One electron in BH₃⁷⁺, with neighbouring nuclei 0.5 bohr apart

Nuclei of charges 5, 1, 1 and 1 are fixed with the last three 0.5 bohr from the first, along perpendicular axes. In atomic units and in the continuum, an electron has h = −∇²/2 − Σ Zₖ/rₖ. Bound its lowest level E.

Final and intermediate bounds are rounded outwards (lower ones down, upper ones up), with their coefficients and those of P rounded in the safe direction and distances between nuclei down. Gaps come from the printed bounds.

1. The united atom. With kinetic shares 5/8, 1/8, 1/8, 1/8, h is an average of atoms of charge 8, so E ≥ −8²/2 = −32.

2. One function on each nucleus. With K = (κ² − ∇²)/2, each 1/rₖ is K/κ on e^(−κrₖ) and at most K/(2κ) on its K-orthogonal complement (Coulomb Sturmians). In K's inner product their normalized overlap is S = (1 + κd)e^(−κd) at distance d. So h's nth level is at least −κ²/2 if Σ Zₖ + λₙ ≤ 2κ, where λₙ is the nth largest eigenvalue of SₖₗZₗ.
At κ = 6.57, S is at most 0.1605 (d = 0.5) and 0.0543 (d = 0.5√2), and λ₁ is at most the largest row sum with the weights 1, 0.2, 0.2, 0.2:
nucleus 1: 5 + 0.6·0.1605 ≤ 5.097
nuclei 2, 3 and 4: 1 + (5·0.1605 + 0.4·0.0543)/0.2 ≤ 5.122
As 8 + 5.122 ≤ 2·6.57, E ≥ −6.57²/2 ≥ −21.59.

3. Sharing between pairs of nuclei. Take a charge 1 from each end of 1–2, 1–3, 1–4, and share the kinetic energy in proportion to charge. That makes h an average of diatomics h′ with charges 4 and 4, and of atoms of charge 8 with weight 1/4. Let R be a diatomic's length, and r₁ and r₂ the distances to its ends. Put ξ = (r₁ + r₂)/R, η = (r₂ − r₁)/R, x = η² and ψ = (ξ + c)^σ·e^(−pξ)P(x), with σ = 8R/(2p) − 1. Then h′ψ/ψ + 2p²/R² = (GP/P − f)/(2r₁r₂), where y = 1/(ξ + c),
f = σ[2pc + σ + 1 − 2(p(c² − 1) + cσ)y + (σ − 1)(c² − 1)y²] and GP = (1 − x)(p²P − 2P′ − 4xP″) + 4xP′.
By Barta's inequality, P > 0 and GP ≥ P·max f prove that h′ is at least −2p²/R². P comes from the power series, and a polynomial is nonnegative on [0, 1] if its coefficients' running sums are.
R = 0.5, p = 1.49: σ = 4/2.98 − 1 ≈ 0.34228, and c = 0.9 gives f ≤ 1.378 − 0.017y + 0.043y² ≤ 1.381 for 0 < y ≤ 1/1.9. P = 1 + 0.41x + 0.05x² has GP − 1.381P = 0.0191 − 0.016069x + 0.131714x² − 0.111005x³, with running sums 0.0191, 0.003031, 0.134745, 0.02374. So h′ ≥ −2·1.49²/0.5² ≥ −17.77.
Hence E ≥ −(1/4)·32 − (3/4)·17.77 ≥ −21.33.

4. A ball around each nucleus. For any vector field F, −∇² ≥ div F − F². Take F outward, of size Z(1 − x²) with x = r/a, in disjoint balls of radius a, and zero outside. In a ball that leaves the potential −W, with W ≤ Z²(1 − x²)²/2 + 2Zx/a + Σ Zₖ/(dₖ − ax), summed over the other nuclei at distances dₖ. That sum is convex, so it lies below its chord. The resulting quartic is convex for x ≥ 0.6, and below that x² − x⁴/2 ≥ 0.82x². Outside the balls the attraction is harmonic, so it peaks on a surface, where it's below W. Hence E ≥ −max W.
Nucleus 1, a = 0.325: the chord runs from 3/0.5 = 6 to 3/0.175 ≤ 17.15, so
W ≤ 18.5 + 41.92x − 25x² + 25x⁴/2 ≤ max(18.5 + 0.6·41.92 − 0.36·20.5, 47.92) = 47.92.
Nuclei 2, 3 and 4, a = 0.175: the chord runs from 5/0.5 + 2/0.7071 ≤ 12.83 to 5/0.325 + 2/0.5321 ≤ 19.15, so
W ≤ 13.33 + 17.75x − x² + x⁴/2 ≤ max(13.33 + 0.6·17.75 − 0.36·0.82, 30.58) = 30.58.
So E ≥ −47.92.

5. A trial state. Put e^(−s) at nucleus 1, with s = 5r. Its kinetic energy is (1/2)·5², and its potential is 5·v(s), with v = 1/s − (1/s + 1)e^(−2s).
Charge 5 at the centre: v = 1.
Charge 3 at distance 0.5: s = 2.5 and v ≥ 0.39056.
So E ≤ (1/2)·5² − 5·(5 + 3·0.39056) ≤ −18.35.

Result: −21.33 ≤ E ≤ −18.35. Relative to the trial state's total binding, 18.35, the gaps are 74.4% (united atom), 17.7% (Sturmians), 16.2% (pairs of nuclei) and 161% (balls). A Gaussian basis gives −18.48 (uncertified), 2.85 above the lower bound and 0.13 below the upper. The nuclei repel by 15/0.5 + 3/(0.5√2) ≥ 34.24, so the total is at least 12.91, above the −25/2 of separated nuclei.

Second case. Nuclei of charges 5, 1, 1 and 1 are fixed with the last three 1.2 bohr from the first, along perpendicular axes.

1. The united atom. As in the last case.

2. A ball around each nucleus.
Nucleus 1, a = 0.78: the chord runs from 3/1.2 = 2.5 to 3/0.42 ≤ 7.143, so
W ≤ 15 + 17.47x − 25x² + 25x⁴/2 ≤ max(15 + 17.47²/(4·20.5), 19.97) = 19.97.
Nuclei 2, 3 and 4, a = 0.42: the chord runs from 5/1.2 + 2/1.697 ≤ 5.346 to 5/0.78 + 2/1.277 ≤ 7.977, so
W ≤ 5.846 + 7.393x − x² + x⁴/2 ≤ max(5.846 + 0.6·7.393 − 0.36·0.82, 12.739) ≤ 12.74.
So E ≥ −19.97.

3. A trial state. Put e^(−s) at nucleus 1, with s = 5r. Its kinetic energy is (1/2)·5², and its potential is 5·v(s), with v = 1/s − (1/s + 1)e^(−2s).
Charge 5 at the centre: v = 1.
Charge 3 at distance 1.2: s = 6 and v ≥ 0.16665.
So E ≤ (1/2)·5² − 5·(5 + 3·0.16665) ≤ −14.99.

Result: −19.97 ≤ E ≤ −14.99. Relative to the trial state's total binding, 14.99, the gaps are 113% (united atom) and 33.2% (balls). The nuclei repel by 15/1.2 + 3/(1.2√2) ≥ 14.26, so the total is at least −5.71, above the −25/2 of separated nuclei.

Third case. Nuclei of charges 5, 1, 1 and 1 are fixed with the last three 1.65 bohr from the first, along perpendicular axes.

1. The united atom. As in the last case.

2. A ball around each nucleus.
Nucleus 1, a = 1.0725: the chord runs from 3/1.65 ≤ 1.819 to 3/0.5775 ≤ 5.195, so
W ≤ 14.319 + 12.71x − 25x² + 25x⁴/2 ≤ max(14.319 + 12.71²/(4·20.5), 14.529) ≤ 16.29.
Nuclei 2, 3 and 4, a = 0.5775: the chord runs from 5/1.65 + 2/2.333 ≤ 3.888 to 5/1.0725 + 2/1.7555 ≤ 5.802, so
W ≤ 4.388 + 5.378x − x² + x⁴/2 ≤ max(4.388 + 0.6·5.378 − 0.36·0.82, 9.266) ≤ 9.27.
So E ≥ −16.29.

3. A trial state. Put e^(−s) at nucleus 1, with s = 5r. Its kinetic energy is (1/2)·5², and its potential is 5·v(s), with v = 1/s − (1/s + 1)e^(−2s).
Charge 5 at the centre: v = 1.
Charge 3 at distance 1.65: s = 8.25 and v ≥ 0.12121.
So E ≤ (1/2)·5² − 5·(5 + 3·0.12121) ≤ −14.31.

Result: −16.29 ≤ E ≤ −14.31. Relative to the trial state's total binding, 14.31, the gaps are 124% (united atom) and 13.8% (balls). The nuclei repel by 15/1.65 + 3/(1.65√2) ≥ 10.37, so the total is at least −5.92, above the −25/2 of separated nuclei.